Delsarte–Yudin bounds for 105 particles on the sphere S⁴ with the logarithmic repulsion −ln r

N = 105 classical particles lie on the unit sphere in ℝ⁵, and r is the chord between two. The energy E sums −ln r over all 5460 pairs, and E₀ is its minimum.

Bounds are rounded outwards (lower ones down, upper ones up). Gaps come from the printed bounds, and shares of the gap are rounded so that they add up.

With t = x·y = 1 − r²/2, a pair has f(t) = −½ ln(2 − 2t). The zonal polynomials of S⁴ are P₁ = t, P₂ = (5t² − 1)/4, P₃ = (7t³ − 3t)/4, P₄ = (21t⁴ − 14t² + 1)/8, P₅ = (33t⁵ − 30t³ + 5t)/8, P₆ = (429t⁶ − 495t⁴ + 135t² − 5)/64, … By the addition theorem, each structure factor S_k = 1 + (2/105) Σ_pairs P_k(t) is a sum of squares. For h = Σ c_k P_k,
E = 5512.5 c₀ − 52.5 h(1) + Σ_pairs (f − h) + 52.5 Σ_(k≥1) c_k S_k,
so E₀ ≥ 5512.5 c₀ − 52.5 h(1) if h ≤ f and c₁, c₂, … ≥ 0.

Where should h touch f? The uniform moments are ⟨t^j⟩ = 0, 1/5, 0, 3/35, 0, 1/21, 0, 1/33, … If S₁ to S_m vanished, a particle's 104 partners would have Σ t^j = 105⟨t^j⟩ − 1 = −1, 20, −1, 8, −1, 4, −1, 24/11, … up to j = m. Rule m, the Gauss or Radau quadrature for these sums, puts w partners at each root t of a polynomial. As f's derivatives are nonnegative, its Hermite interpolant there is an h ≤ f. Each has c_k ≥ 0, and proves E₀ ≥ 52.5 Σ w f. The last column is the rule's own 1 + Σ w P_(m+1)(t), which no real configuration can make negative. All entries are calculated from the unrounded t and w.
m | polynomial | t (w) | f(t) | lower bound | S_(m+1)
1 | 104t + 1 | −0.010 (104) | −0.3514 | −1919 | −25
2 | (t + 1)(103t − 19) | −1 (17.04), 0.184 (86.96) | −0.6931, −0.2446 | −1737 | −27
3 | 99t² + 4t − 19 | −0.459 (50.74), 0.418 (53.26) | −0.5354, −0.07563 | −1637.8 | −11
4 | (t + 1)(133t² − 30t − 19) | −1 (4.96), −0.282 (58.66), 0.507 (40.38) | −0.6931, −0.4706, 0.007267 | −1614.6 | −11
5 | 119t³ + 14t² − 47t − 2 | −0.670 (22.61), −0.042 (53.77), 0.594 (27.62) | −0.6029, −0.3672, 0.1046 | −1600.77 | −5.0
6 | (t + 1)(45t³ − 7t² − 15t + 1) | −1 (1.83), −0.539 (30.86), 0.066 (48.61), 0.629 (22.7) | −0.6931, −0.5622, −0.3127, 0.1495 | −1597.22 | −4.0
7 | 33t⁴ + 12t³ − 18t² − 4t + 1 | −0.797 (9.43), −0.373 (33.84), 0.156 (41.19), 0.651 (19.54) | −0.6397, −0.5053, −0.2616, 0.1795 | −1595.802 | 0
The rule for m = 8 is the same. Rule 7 has S₉ = 5.8, S₁₀ = 2.5, S₁₁ = −3.0, S₁₂ = 0.52, S₁₃ = 1.6.

For an explicit h of degree 5, round the nodes to −0.7, −0.7, 0, 0, 0.6, 0.6 (doubled where h is tangent). Calculated unrounded and shown to 6 decimals, f's divided differences are
order 0: −0.611888, −0.611888, −0.346574, −0.346574, 0.111572, 0.111572
order 1: 0.294118, 0.37902, 0.5, 0.763576, 1.25
order 2: 0.121289, 0.172828, 0.439293, 0.810707
order 3: 0.073627, 0.204973, 0.619024
order 4: 0.101035, 0.318501
order 5: 0.167282
h = −0.611888 + 0.294118(t + 0.7) + 0.121289(t + 0.7)² + 0.073627(t + 0.7)²t + 0.101035(t + 0.7)²t² + 0.167282(t + 0.7)²t²(t − 0.6)
= −0.346574 + 0.5t + 0.224694t² + 0.156527t³ + 0.23486t⁴ + 0.167282t⁵
= −0.281504 + 0.606912 P₁ + 0.305014 P₂ + 0.176344 P₃ + 0.089471 P₄ + 0.040553 P₅.
Here f − h = (t + 0.7)²t²(t − 0.6)² f⁽⁶⁾(ξ)/720 ≥ 0, h(1) = 0.93679 and E₀ ≥ −1601.0.

Rule 7 violates S₁₁ ≥ 0. Linear programs go further, with h ≤ f proved in interval arithmetic.
degree | k > 7 held at S_k ≈ 0 | nearest shells t (w) with w ≥ 0.01, uncertified | lower bound | next S_k ≤ −0.002 (k ≤ 24) | seconds
11 | 11 | −0.247 (25.86), 0.187 (36.98), 0.655 (18.86) | −1595.635 | S₁₂ = −1.3 | 0.04
12 | 11, 12 | −0.161 (20.67), 0.2 (34.41), 0.656 (18.7) | −1595.614 | S₁₃ = −0.96 | 0.05
13 | 11, 12, 13 | −0.032 (18.68), 0.228 (28.53), 0.658 (18.37) | −1595.560 | S₂₁ = −0.19 | 0.05
21 | 11, 12, 13, 21 | −0.029 (18.35), 0.228 (28.43), 0.658 (18.37) | −1595.559 | – | 0.07

The best of 640 numerical descents has, numerically, 54 kinds of site, with t from −0.95 to 0.739. Its verified energy gives −1595.559 ≤ E₀ ≤ −1595.107. Random positions average −1509.58, so the correlation energy (the amount that the upper bound saves) is 85.53. Relative to the correlation energy, the gap is 379% at degree 1, 166% at 2, 50% at 3, 23% at 4, 6.6% at 5, 2.5% at 6, 0.81% at 7, 0.62% at 11, 0.59% at 12, 0.53% at 13 and 0.53% at 21.

Of the remaining gap of 0.452, Σ (f − h) supplies 58.6% (all shares are uncertified, and from unrounded values). Here the trial's pairs are assigned to the relaxed optimum's nearest shell in t:
r | partners, relaxed | partners, trial | share of gap
0.827 | 18.4 | 19.71 | 48.6%
1.242 | 28.4 | 26.32 | 4.3%
1.435 | 18.4 | 18.78 | 0.2%
1.609 | 5.15 | 9.41 | under 0.1%
1.665 | 19.1 | 13.47 | under 0.1%
1.790 | 8.93 | 10.57 | 0.2%
1.919 | 5.68 | 5.73 | 5.3%
The S_k supply 41.4%, with 2.7% from those that the next table leaves out. Forbidding P_k at degree 21 adds the last column to the relative gap. A 0 means zero within the solvers' tolerance.
k | c_k | relaxed S_k | trial S_k | share of gap | loss
1 | 0.613 | 0 | 0 | 0% | 1700%
2 | 0.322 | 0 | 4.2×10⁻⁵ | 0.1% | 316%
5 | 0.0684 | 0 | 0.0031 | 2.5% | 19%
6 | 0.0307 | 0 | 0.012 | 4.4% | 5.4%
7 | 0.0106 | 0 | 0.047 | 5.8% | 1.4%
8 | 0 | 1.0 | 1.8 | 0% | 0
9 | 0 | 4.1 | 3.3 | 0% | 0
10 | 0 | 1.7 | 0.98 | 0% | 0
11 | 0.00256 | 0 | 0.34 | 10.1% | 0.28%
12 | 0.00133 | 0 | 0.46 | 7.1% | 0.089%
13 | 0.00124 | 0 | 0.61 | 8.7% | 0.060%

No slack term can exceed the gap, so a ground state has every r ≥ 0.23 (by interval bounds on the last f − h; the trial's least is 0.722) and S₁ ≤ 0.452/(52.5c₁) ≤ 0.015, or |Σx| ≤ 1.3.